Overlapping pair projectors on a tree of eight sites

Each site has d states, and Pᵢⱼ projects two sites on the pair state (i,j) = Σₖ|kk⟩/√d. Enclose the lowest eigenvalue E₀ of
  (a) H = −3P₁₂ − 3P₂₃ − 2P₃₄ − 4P₄₅ − 4P₅₆ − 4P₅₇ − 4P₇₈, with d = 3
  (b) H = −3P₁₂ − 2P₂₃ − 2P₃₄ − 3P₄₅ − 3P₅₆ − 3P₅₇ − 3P₇₈, with d = 3
  (c) H = −P₁₂ − 4P₂₃ − 4P₃₄ − 4P₄₅ − P₅₆ − 2P₅₇ − 4P₇₈, with d = 4

Bounds, including intermediate ones, are rounded outwards (lower ones down, upper ones up). Percentages come from the rounded numbers as printed.

(a) Giving each term its own lowest eigenvalue, E₀ ≥ −24. Two projectors that share a site obey PP′P = P/d², so their ranges overlap by 1/d. Divide each bond's coupling into weights w for its two ends. Around one site, Σ wP is then at most the top eigenvalue of the Gram matrix with diagonal w and other entries √(ww′)/d. That matrix is diagonal plus rank one, so a number λ, no less than any w, is at least that eigenvalue if Σ w/(dλ − (d − 1)w) ≤ 1. Split −H into the left sides of
  3P₁₂ + (5/2)P₂₃ ≤ 3.7, as 3/5.1 + 2.5/6.1 ≤ 0.9981
  (1/2)P₂₃ + (1/2)P₃₄ ≤ 2/3, as 0.5/1 + 0.5/1 = 1
  (3/2)P₃₄ + P₄₅ ≤ 1.73, as 1.5/2.19 + 1/3.19 ≤ 0.9985
  3P₄₅ + 4P₅₆ + 2P₅₇ ≤ 5.24, as 3/9.72 + 4/7.72 + 2/11.72 ≤ 0.9975
  2P₅₇ + 4P₇₈ ≤ 4.38, as 2/9.14 + 4/5.14 ≤ 0.9971
So E₀ ≥ −943/60 ≥ −15.7167.

For an upper bound, take 4a + 2b + c with a = (1,2)(3,4)(5,6)(7,8), b = (1,2)(3,6)(4,5)(7,8), c = (1,2)(3,4)(5,7)(6,8). Two such products, drawn together, form loops, and overlap by d^(loops − pairs). Pᵢⱼ multiplies that by 1 if i and j are an odd number of steps apart on a loop, by 1/d if an even number, and by 1/d² if on different loops. So
  ⟨a|H|a⟩ = −(13 + 11/9) = −128/9
  ⟨a|b⟩ = 1/3, ⟨a|H|b⟩ = −(1/3)(17 + 7/9) = −160/27
  ⟨a|c⟩ = 1/3, ⟨a|H|c⟩ = −(1/3)(17 + 7/9) = −160/27
  ⟨b|H|b⟩ = −(11 + 13/9) = −112/9
  ⟨b|c⟩ = 1/9, ⟨b|H|c⟩ = −(1/9)(21 + 3/9) = −64/27
  ⟨c|H|c⟩ = −(9 + 15/9) = −32/3
and ⟨H⟩ = [16·(−128/9) + 16·(−160/27) + 8·(−160/27) + 4·(−112/9) + 4·(−64/27) − 32/3]/[16 + 16·(1/3) + 8·(1/3) + 4 + 4·(1/9) + 1] = −224/15 ≤ −14.9333.

Hence −15.7167 ≤ E₀ ≤ −14.9333, a gap of 6.4% of the trial energy's depth below the spectrum's mean (at −8/3). Numerically (uncertified) E₀ ≈ −15.3120, so the lower bound has 52% of the slack.

(b) Term by term, E₀ ≥ −19. Split −H into the left sides of
  3P₁₂ + 2P₂₃ ≤ 3.46, as 3/4.38 + 2/6.38 ≤ 0.9985
  2P₃₄ + P₄₅ ≤ 2.19, as 2/2.57 + 1/4.57 ≤ 0.9971
  2P₄₅ + 3P₅₆ + (3/2)P₅₇ ≤ 3.81, as 2/7.43 + 3/5.43 + 1.5/8.43 ≤ 0.9997
  (3/2)P₅₇ + 3P₇₈ ≤ 3.29, as 1.5/6.87 + 3/3.87 ≤ 0.9936
So E₀ ≥ −51/4 = −12.75.

For an upper bound, take 3a + b + c with a = (1,2)(3,4)(5,6)(7,8), b = (1,2)(3,6)(4,5)(7,8), c = (1,2)(3,4)(5,7)(6,8). So
  ⟨a|H|a⟩ = −(11 + 8/9) = −107/9
  ⟨a|b⟩ = 1/3, ⟨a|H|b⟩ = −(1/3)(14 + 5/9) = −131/27
  ⟨a|c⟩ = 1/3, ⟨a|H|c⟩ = −(1/3)(14 + 5/9) = −131/27
  ⟨b|H|b⟩ = −(9 + 10/9) = −91/9
  ⟨b|c⟩ = 1/9, ⟨b|H|c⟩ = −(1/9)(17 + 2/9) = −155/81
  ⟨c|H|c⟩ = −(8 + 11/9) = −83/9
and ⟨H⟩ = [9·(−107/9) + 6·(−131/27) + 6·(−131/27) − 91/9 + 2·(−155/81) − 83/9]/[9 + 6·(1/3) + 6·(1/3) + 1 + 2·(1/9) + 1] ≤ −12.3755.

Hence −12.75 ≤ E₀ ≤ −12.3755, a gap of 3.6% of the trial energy's depth below the spectrum's mean (at −19/9). Numerically E₀ ≈ −12.5217, so the lower bound has 61% of the slack.

(c) Term by term, E₀ ≥ −20. Split −H into the left sides of
  P₁₂ + (3/2)P₂₃ ≤ 1.65, as 1/3.6 + 1.5/2.1 ≤ 0.9921
  (5/2)P₂₃ + 2P₃₄ ≤ 2.87, as 2.5/3.98 + 2/5.48 ≤ 0.9932
  2P₃₄ + (5/2)P₄₅ ≤ 2.87, as 2/5.48 + 2.5/3.98 ≤ 0.9932
  (3/2)P₄₅ + P₅₆ + (1/2)P₅₇ ≤ 1.71, as 1.5/2.34 + 1/3.84 + 0.5/5.34 ≤ 0.9951
  (3/2)P₅₇ + 4P₇₈ ≤ 4.15, as 1.5/12.1 + 4/4.6 ≤ 0.9936
So E₀ ≥ −53/4 = −13.25.

For an upper bound, take 4a + b with a = (1,6)(2,3)(4,5)(7,8), b = (1,6)(2,5)(3,4)(7,8). So
  ⟨a|H|a⟩ = −(12 + 8/16) = −25/2
  ⟨a|b⟩ = 1/4, ⟨a|H|b⟩ = −(1/4)(16 + 4/16) = −65/16
  ⟨b|H|b⟩ = −(8 + 12/16) = −35/4
and ⟨H⟩ = [16·(−25/2) + 8·(−65/16) − 35/4]/[16 + 8·(1/4) + 1] = −965/76 ≤ −12.6973.

Hence −13.25 ≤ E₀ ≤ −12.6973, a gap of 4.8% of the trial energy's depth below the spectrum's mean (at −5/4).